Free energy of the spin-½ XY ferromagnet on the square lattice with two types of bond at T = 3

The infinite square lattice has sites A and B in each cell (x,y). With a bare letter meaning cell 0, the bonds of type 1 are the translates of A–A(0,1) and A–B; those of type 2 are the translates of A–B(−1,0) and B–B(0,1). Each site has Pauli matrices X, Y, Z, and H is the sum of −XᵢXⱼ − YᵢYⱼ over bonds of type 1 and −(1/4) XᵢXⱼ − (1/4) YᵢYⱼ over bonds of type 2. Bound f = −T ln tr e^(−H/T) per site.

Bounds are rounded outwards (lower ones down, upper ones up). Gaps and their scale Δ come from the printed numbers, and Δ is rounded up.

Cover the lattice with copies of a tile of N sites. The product of their Gibbs states gives Nf ≤ −T ln tr e^(−H_tile/T) + ⟨cut bonds⟩ (Gibbs–Bogoliubov).

The tile 1 = A, 2 = B has these levels, with Sᶻ = ΣZᵢ/2.
Sᶻ = 0: on ↑↓, ↓↑, [0, −2; −2, 0] gives −2, 2
Sᶻ = ±1: 0
The trace is e^(2/3) + 2 + e^(−2/3) ≈ 4.4612, and the cut bonds average zero, so f ≤ −2.2431.

The tile 1 = A(0,−1), 2 = B(0,−1), 3 = A, 4 = B, repeated by (1,0) and (0,2), has these levels.
Sᶻ = 0: on ↑↑↓↓, ↑↓↑↓, ↑↓↓↑, ↓↑↑↓, ↓↑↓↑, ↓↓↑↑, [0, 0, −1/2, −2, 0, 0; 0, 0, −2, −2, 0, 0; −1/2, −2, 0, 0, −2, −2; −2, −2, 0, 0, −2, −1/2; 0, 0, −2, −2, 0, 0; 0, 0, −2, −1/2, 0, 0] gives −√89/2, −3/2, 0 (×2), 3/2, √89/2
Sᶻ = ±1: on ↑↑↑↓, ↑↑↓↑, ↑↓↑↑, ↓↑↑↑, [0, −2, −1/2, 0; −2, 0, 0, −2; −1/2, 0, 0, −2; 0, −2, −2, 0] gives (−5 − √73)/4, (5 − √73)/4, (−5 + √73)/4, (5 + √73)/4
Sᶻ = ±2: 0
The trace is e^(1.57) + 2e^(1.13) + e^(1/2) + 2e^(0.30) + 4 + … ≈ 22.286, so f ≤ −2.3279.

These are the bounds from the tiles found to keep the most squared coupling, with times that leave out that search.
N | bonds kept | f ≤ | time
2 | 1 of 4 | −2.2431 | <0.01 s
4 | 4 of 8 | −2.3279 | <0.01 s
6 | 7 of 12 | −2.3546 | 0.01 s
8 | 10 of 16 | −2.3680 | 0.02 s
10 | 13 of 20 | −2.3760 | 0.09 s
12 | 16 of 24 | −2.3813 | 1 s

Now order the sites by y, then x, then letter. Give each a shield, a few earlier sites, and let h be its bonds to earlier sites. By strong subadditivity, f is at least the mean over sites of ⟨h⟩ − T[S(site and shield) − S(shield)]. Each term alone is at least −T ln λmax(R), where R is e^(−h/T) traced over the site.
A has the earlier neighbours B(−1,0), A(0,−1), and R has eigenvalues 2.130, 2.246 (×2), 2.361. Its shield then grows by B(0,−1), A(1,−1), A(−1,0).
B has the earlier neighbours A, B(0,−1), and R has eigenvalues 2.130, 2.246 (×2), 2.361. Its shield then grows by A(1,−1), B(1,−1), A(2,−1).
So −(3/2) ln(2.361 × 2.361) gives f ≥ −2.58. The Markov entropy decomposition instead minimizes that mean over density matrices that agree wherever their images under H's symmetries overlap, with shields grown to k sites. Its gap to the best tiling's f ≤ −2.3813 is given relative to Δ = 0.350, the most that the best lower bound lets f lie below −T ln 2.
k | unknown averages | f ≥ | gap/Δ | time
2 | 12 | −2.4711 | 26% | 0.1 s
3 | 38 | −2.4327 | 15% | 0.1 s
4 | 134 | −2.4292 | 14% | 0.2 s
5 | 487 | −2.4285 | 13% | 2 s

These are some uncertified averages in the density matrices that attain those bounds, with a dash where none of them holds the sites.
average | k = 2 | k = 3 | k = 5
⟨XX⟩ on A, A(0,1) | 0.325 | 0.321 | 0.316
⟨XX⟩ on A, B | 0.325 | 0.321 | 0.321
⟨XX⟩ on A, B(−1,0) | 0.223 | 0.112 | 0.083
⟨XX⟩ on B, B(0,1) | 0.223 | 0.119 | 0.111
⟨XX⟩ on A, B(0,−1) | 0.477 | 0.142 | 0.120
⟨XX⟩ on B(−1,0), A(0,−1) | 0.477 | 0.107 | 0.034
⟨XX⟩ on B(−1,0), B(0,−1) | – | 0.339 | 0.028
⟨XX⟩ on A, A(1,−1) | – | 0.240 | 0.020

For comparison, the high-temperature series −T ln 2 − (17/16)T⁻¹ + (179/384)T⁻³ is no bound. It is set beside the bounds on f here.
T | k = 4 ≥ | tiles ≤ | series
12 | −8.407 | −8.396 | −8.406
6 | −4.336 | −4.314 | −4.334
3 | −2.430 | −2.381 | −2.416
3/2 | −1.699 | −1.584 | −1.610
3/4 | −1.562 | −1.347 | −0.832